Anticommutation bounds for the Kitaev–Ising model on a 15-site fragment of the honeycomb lattice

With Pauli matrices X, Y, Z on 15 sites, H is the sum of
−ZᵢZⱼ − XᵢXⱼ on i–j = 1–2, 5–8, 6–9, 7–10, 11–12, 13–14
−ZᵢZⱼ − YᵢYⱼ on i–j = 2–4, 3–5, 7–8, 11–14, 13–15
−2ZᵢZⱼ on i–j = 2–3, 4–7, 5–6, 8–11, 9–12, 10–13
Bound its lowest eigenvalue E₀.

Bounds, including those on the stars' eigenvalues, are rounded outwards (lower ones down, upper ones up). Percentages come from the printed bounds.

The 28 terms alone give E₀ ≥ −22×1 − 6×2 = −34. If strings P anticommute in pairs, (Σ cP)² = Σ c². Split H into such groups, and add up their minima:
  −X₁X₂ − Y₂Y₄ − 2Z₂Z₃ ≥ −√6
  −X₅X₈ − Y₃Y₅ − 2Z₅Z₆ ≥ −√6
  −X₆X₉ − 2Z₉Z₁₂ ≥ −√5
  −X₇X₁₀ − Y₇Y₈ − 2Z₄Z₇ ≥ −√6
  −X₁₁X₁₂ − Y₁₁Y₁₄ − 2Z₈Z₁₁ ≥ −√6
  −X₁₃X₁₄ − Y₁₃Y₁₅ − 2Z₁₀Z₁₃ ≥ −√6
  the 11 terms left, one by one, ≥ −11
So E₀ ≥ −11×1 − 5×√6 − √5 ≥ −25.484.

Halving some terms between two groups does better:
  −Z₁Z₂ − 0.5Y₂Y₄ ≥ −√1.25
  −0.5X₁X₂ − Z₂Z₄ ≥ −√1.25
  −0.5X₁X₂ − 0.5Y₂Y₄ − 2Z₂Z₃ ≥ −√4.5
  −Z₅Z₈ − 0.5Y₃Y₅ ≥ −√1.25
  −0.5X₅X₈ − Z₃Z₅ ≥ −√1.25
  −0.5X₅X₈ − 0.5Y₃Y₅ − 2Z₅Z₆ ≥ −√4.5
  −Z₆Z₉ ≥ −1
  −X₆X₉ − 2Z₉Z₁₂ ≥ −√5
  −Z₇Z₁₀ − 0.5Y₇Y₈ ≥ −√1.25
  −0.5X₇X₁₀ − Z₇Z₈ ≥ −√1.25
  −0.5X₇X₁₀ − 0.5Y₇Y₈ − 2Z₄Z₇ ≥ −√4.5
  −Z₁₁Z₁₂ − 0.5Y₁₁Y₁₄ ≥ −√1.25
  −0.5X₁₁X₁₂ − Z₁₁Z₁₄ ≥ −√1.25
  −0.5X₁₁X₁₂ − 0.5Y₁₁Y₁₄ − 2Z₈Z₁₁ ≥ −√4.5
  −Z₁₃Z₁₄ − 0.5Y₁₃Y₁₅ ≥ −√1.25
  −0.5X₁₃X₁₄ − Z₁₃Z₁₅ ≥ −√1.25
  −0.5X₁₃X₁₄ − 0.5Y₁₃Y₁₅ − 2Z₁₀Z₁₃ ≥ −√4.5
So E₀ ≥ −10×√1.25 − 5×√4.5 − 1 − √5 ≥ −25.024.

Or split H into stars, each with half of each of one site's bonds. Their lowest eigenvalues are at least −1 for {1,15}, −2.159 for {2,5,7,8,11,13}, −1.619 for {3,4,6,9,10,12} and −1.367 for {14}, so E₀ ≥ −26.035.

From above, take a stabilizer state with Z₁Z₂ = Z₅Z₈ = Z₆Z₉ = Z₇Z₁₀ = Z₁₁Z₁₂ = Z₁₃Z₁₄ = Z₂Z₄ = Z₃Z₅ = Z₇Z₈ = Z₁₁Z₁₄ = Z₁₃Z₁₅ = Z₂Z₃ = Z₅Z₆ = Z₈Z₁₁ = +1. Then Z₄Z₇ = Z₅Z₈·Z₂Z₄·Z₃Z₅·Z₇Z₈·Z₂Z₃ = +1, Z₉Z₁₂ = Z₅Z₈·Z₆Z₉·Z₁₁Z₁₂·Z₅Z₆·Z₈Z₁₁ = +1 and Z₁₀Z₁₃ = Z₇Z₁₀·Z₁₃Z₁₄·Z₇Z₈·Z₁₁Z₁₄·Z₈Z₁₁ = +1. The other 11 terms average 0, as each anticommutes with one of these (X₁X₂ with Z₂Z₄, X₅X₈ with Z₃Z₅, X₆X₉ with Z₅Z₆, X₇X₁₀ with Z₇Z₈, X₁₁X₁₂ with Z₁₁Z₁₄, X₁₃X₁₄ with Z₁₁Z₁₄, Y₂Y₄ with Z₁Z₂, Y₃Y₅ with Z₅Z₈, …). So E₀ ≤ −6×2 − 11×1 = −23.

A Lanczos vector on 32,768 states certifies E₀ ≤ −24.26375. Relative to that upper bound, the groups are 3.1% off, the stars 7.3% and the stabilizer state 5.2%. A moment bound minimizes ⟨H⟩ requiring only ⟨O†O⟩ ≥ 0, for O in the span of 1 and:
  the 45 single Paulis (153 moments after symmetry): no gain over −34
  the 28 terms, knowing only which anticommute (Lovász): E₀ ≥ −24.832, 2.3% off
  the terms, with their true products (367 moments, 0.1 s): E₀ ≥ −24.832, 2.3% off
  + all strings on a site or bond (1110 moments, 0.6 s): E₀ ≥ −24.432, 0.69% off
  + products of touching terms (2531 moments, 7 s): E₀ ≥ −24.2683, 0.019% off

Uncertified means of each type of term:
term | Lovász | last relaxation | a ground state
ZZ on 1–2, 5–8, 6–9, … | 0.960 | 0.969 | 0.970
XX | 0.329 | 0.232 | 0.230
ZZ on 2–4, 3–5, 7–8, … | 0.952 | 0.963 | 0.964
YY | 0.307 | 0.227 | 0.226
ZZ on 2–3, 4–7, 5–6, … | 0.900 | 0.926 | 0.927